Ising chain, with J₁, J₃, J₄, K, L and h

An infinite chain has spins σ = ±1. The energy is the sum over i of w = J₁σᵢ₋₁σᵢ + J₃σᵢ₋₃σᵢ + J₄σᵢ₋₄σᵢ + Kσᵢ₋₃σᵢ₋₂σᵢ₋₁σᵢ + Lσᵢ₋₃σᵢ₋₁σᵢ − hσᵢ. Bound the least energy per site, E₀, over all sequences, for (J₁, J₃, J₄, K, L, h) = (3, 2, 3, 3, 1, 4) and (2, −1, 2, −2, 2, 4).

A sequence is a walk v → v′ on 16 states, the last four symbols, and w(x) is the cost of appending x. For any function u, u(v′) − u(v) telescopes, so E₀ ≥ min [w + u(v′) − u(v)] over all steps. Any cycle's mean cost is an upper bound, and the best u reaches the minimum mean cycle.

For (3, 2, 3, 3, 1, 4), no step is cheaper than appending + to −−−−, so E₀ ≥ −3 − 2 − 3 − 3 + 1 − 4 = −14. Let fₖ(v) = min [w + fₖ₋₁(v′)], with f₀ = 0, be the least cost of k steps from v.

v | w(+) | w(−) | f₁ | f₂ | f₃ | f₄ | f₅ | f₆ | f₇ | f₈ | f₉
++++ | 8 | −8 | −8 | −14 | −16 | −18 | −22 | −26 | −30 | −34 | −38
+++− | −6 | 6 | −6 | −8 | −10 | −14 | −18 | −22 | −26 | −30 | −34
++−+ | 2 | −2 | −2 | −4 | −8 | −12 | −16 | −20 | −24 | −28 | −32
++−− | 0 | 0 | 0 | −8 | −12 | −22 | −24 | −30 | −34 | −36 | −38
+−++ | −4 | 4 | −4 | −8 | −12 | −16 | −18 | −20 | −24 | −28 | −32
+−+− | −2 | 2 | −2 | −6 | −10 | −14 | −18 | −22 | −26 | −30 | −34
+−−+ | 2 | −2 | −2 | −10 | −14 | −18 | −22 | −26 | −30 | −32 | −34
+−−− | −8 | 8 | −8 | −12 | −22 | −24 | −30 | −34 | −36 | −38 | −42
−+++ | 2 | −2 | −2 | −8 | −12 | −14 | −16 | −20 | −24 | −28 | −32
−++− | −12 | 12 | −12 | −14 | −16 | −20 | −24 | −28 | −32 | −36 | −40
−+−+ | −4 | 4 | −4 | −8 | −12 | −16 | −20 | −22 | −24 | −28 | −32
−+−− | −6 | 6 | −6 | −8 | −16 | −20 | −24 | −28 | −32 | −36 | −38
−−++ | −10 | 10 | −10 | −12 | −18 | −22 | −24 | −26 | −30 | −34 | −38
−−+− | −8 | 8 | −8 | −12 | −16 | −20 | −24 | −28 | −30 | −32 | −36
−−−+ | −4 | 4 | −4 | −14 | −16 | −22 | −26 | −28 | −30 | −34 | −38
−−−− | −14 | 14 | −14 | −18 | −28 | −30 | −36 | −40 | −42 | −44 | −48

Cutting the walk into free pieces of k steps gives E₀ ≥ min fₖ/k = −14, −9, −28/3, −15/2, −36/5, −20/3, −6, −11/2, −16/3. Karp's algorithm finds the cycle (++++−+−−+−), which gives E₀ ≤ −18/5, leaving gaps of 59%, 31%, 33%, 22%, 20%, 17%, 14%, 11%, 9.8%. Gaps are relative to the full range of the energy per site, from the minimum to the maximum mean cycle, 88/5. Take u = min [fₖ + (18/5)k] over k = 0 to 9. Then no excess Δ = w + u(v′) − u(v) + 18/5 is negative:

v | u | Δ(+) | Δ(−)
++++ | −34/5 | 58/5 | 0
+++− | −12/5 | 0 | 16/5
++−+ | 0 | 4 | 0
++−− | −44/5 | 38/5 | 0
+−++ | −8/5 | 0 | 4/5
+−+− | −8/5 | 6/5 | 0
+−−+ | −24/5 | 14/5 | 0
+−−− | −62/5 | 0 | 28/5
−+++ | −6/5 | 0 | 2/5
−++− | −42/5 | 0 | 76/5
−+−+ | −2 | 0 | 8
−+−− | −36/5 | 0 | 22/5
−−++ | −38/5 | 0 | 64/5
−−+− | −32/5 | 0 | 54/5
−−−+ | −8 | 0 | 46/5
−−−− | −92/5 | 0 | 88/5

Δ vanishes along −−+− → −+−+ → +−++ → −+++ → ++++ → +++− → ++−+ → +−+− → −+−− → +−−+ → −−+−, which repeats (++++−+−−+−), so E₀ = (J₃ − J₁ − 3J₄ − K − L − h)/5 = −18/5. No other cycle ties. A cheapest fault, …(++++−+−−+−) +++−+−−+− (++++−+−−+−)…, pays 2/5 on −+++ → +++−. Now vary h ≥ 0 alone. As E₀ is concave, certificates at the crossings and limits (not shown) prove the whole table.

a ground state | E₀ | range
(++−+−−+−) | −7/2 | 0 ≤ h ≤ 7/2
(++++−+−−+−) | (−14 − h)/5 | 7/2 ≤ h ≤ 19/4
(++++−+−) | (−12 − 3h)/7 | 19/4 ≤ h ≤ 23/3
(++++−) | (−2 − 3h)/5 | 23/3 ≤ h ≤ 31
(+) | 12 − h | h ≥ 31

For (2, −1, 2, −2, 2, 4), no step is cheaper than appending + to −+−−, so E₀ ≥ −2 − 1 − 2 − 2 − 2 − 4 = −13.

v | w(+) | w(−) | f₁ | f₂ | f₃ | f₄ | f₅ | f₆ | f₇
++++ | −1 | 1 | −1 | −4 | −7 | −10 | −17 | −20 | −23
+++− | −5 | 5 | −5 | −8 | −11 | −18 | −21 | −24 | −29
++−+ | 3 | −3 | −3 | −6 | −13 | −16 | −19 | −24 | −25
++−− | −9 | 9 | −9 | −12 | −15 | −20 | −21 | −24 | −31
+−++ | 1 | −1 | −1 | −10 | −13 | −16 | −23 | −26 | −29
+−+− | −3 | 3 | −3 | −10 | −13 | −16 | −21 | −22 | −27
+−−+ | −3 | 3 | −3 | −6 | −11 | −12 | −15 | −22 | −25
+−−− | 1 | −1 | −1 | −6 | −11 | −14 | −19 | −20 | −25
−+++ | −5 | 5 | −5 | −6 | −9 | −12 | −15 | −22 | −25
−++− | −9 | 9 | −9 | −12 | −15 | −22 | −25 | −28 | −33
−+−+ | −1 | 1 | −1 | −2 | −11 | −14 | −17 | −24 | −27
−+−− | −13 | 13 | −13 | −16 | −19 | −24 | −25 | −28 | −35
−−++ | −3 | 3 | −3 | −8 | −9 | −12 | −19 | −22 | −25
−−+− | −7 | 7 | −7 | −8 | −9 | −18 | −21 | −24 | −31
−−−+ | −7 | 7 | −7 | −10 | −15 | −16 | −19 | −26 | −29
−−−− | −3 | 3 | −3 | −10 | −13 | −18 | −19 | −22 | −29

So E₀ ≥ min fₖ/k = −13, −8, −19/3, −6, −5, −14/3, −5. Karp's algorithm finds the cycle (++−+−−), which gives E₀ ≤ −11/3, leaving gaps of 88%, 41%, 25%, 22%, 13%, 9.4%, 13%. Gaps are relative to the full range, 32/3. Take u = min [fₖ + (11/3)k] over k = 0 to 7. Then no excess Δ = w + u(v′) − u(v) + 11/3 is negative:

v | u | Δ(+) | Δ(−)
++++ | 0 | 8/3 | 4/3
+++− | −10/3 | 0 | 20/3
++−+ | −2 | 4 | 0
++−− | −16/3 | 0 | 52/3
+−++ | −14/3 | 8 | 0
+−+− | −8/3 | 4/3 | 0
+−−+ | 0 | 0 | 4/3
+−−− | −2/3 | 4/3 | 0
−+++ | −4/3 | 0 | 20/3
−++− | −22/3 | 0 | 44/3
−+−+ | −2 | 0 | 4
−+−− | −28/3 | 0 | 76/3
−−++ | −2/3 | 0 | 0
−−+− | −16/3 | 0 | 20/3
−−−+ | −4 | 0 | 28/3
−−−− | −10/3 | 0 | 20/3

Δ vanishes along −+−− → +−−+ → −−++ → −++− → ++−+ → +−+− → −+−−, which repeats (++−+−−), so E₀ = (J₃ + K − J₁ − J₄ − 2L)/3 = −11/3. No other cycle ties. A cheapest fault, …(++−+−−) ++++−+−− (++−+−−)…, pays 4/3 on ++++ → +++−. Now vary K alone.

a ground state | E₀ | range
(+) | 1 + K | K ≤ −6
(++−+−−) | (K − 9)/3 | −6 ≤ K ≤ −3/2
(++++−+−−) | −7/2 | −3/2 ≤ K ≤ 3/2
(++−) | (−9 − K)/3 | 3/2 ≤ K ≤ 3
(+++−) | −1 − K | K ≥ 3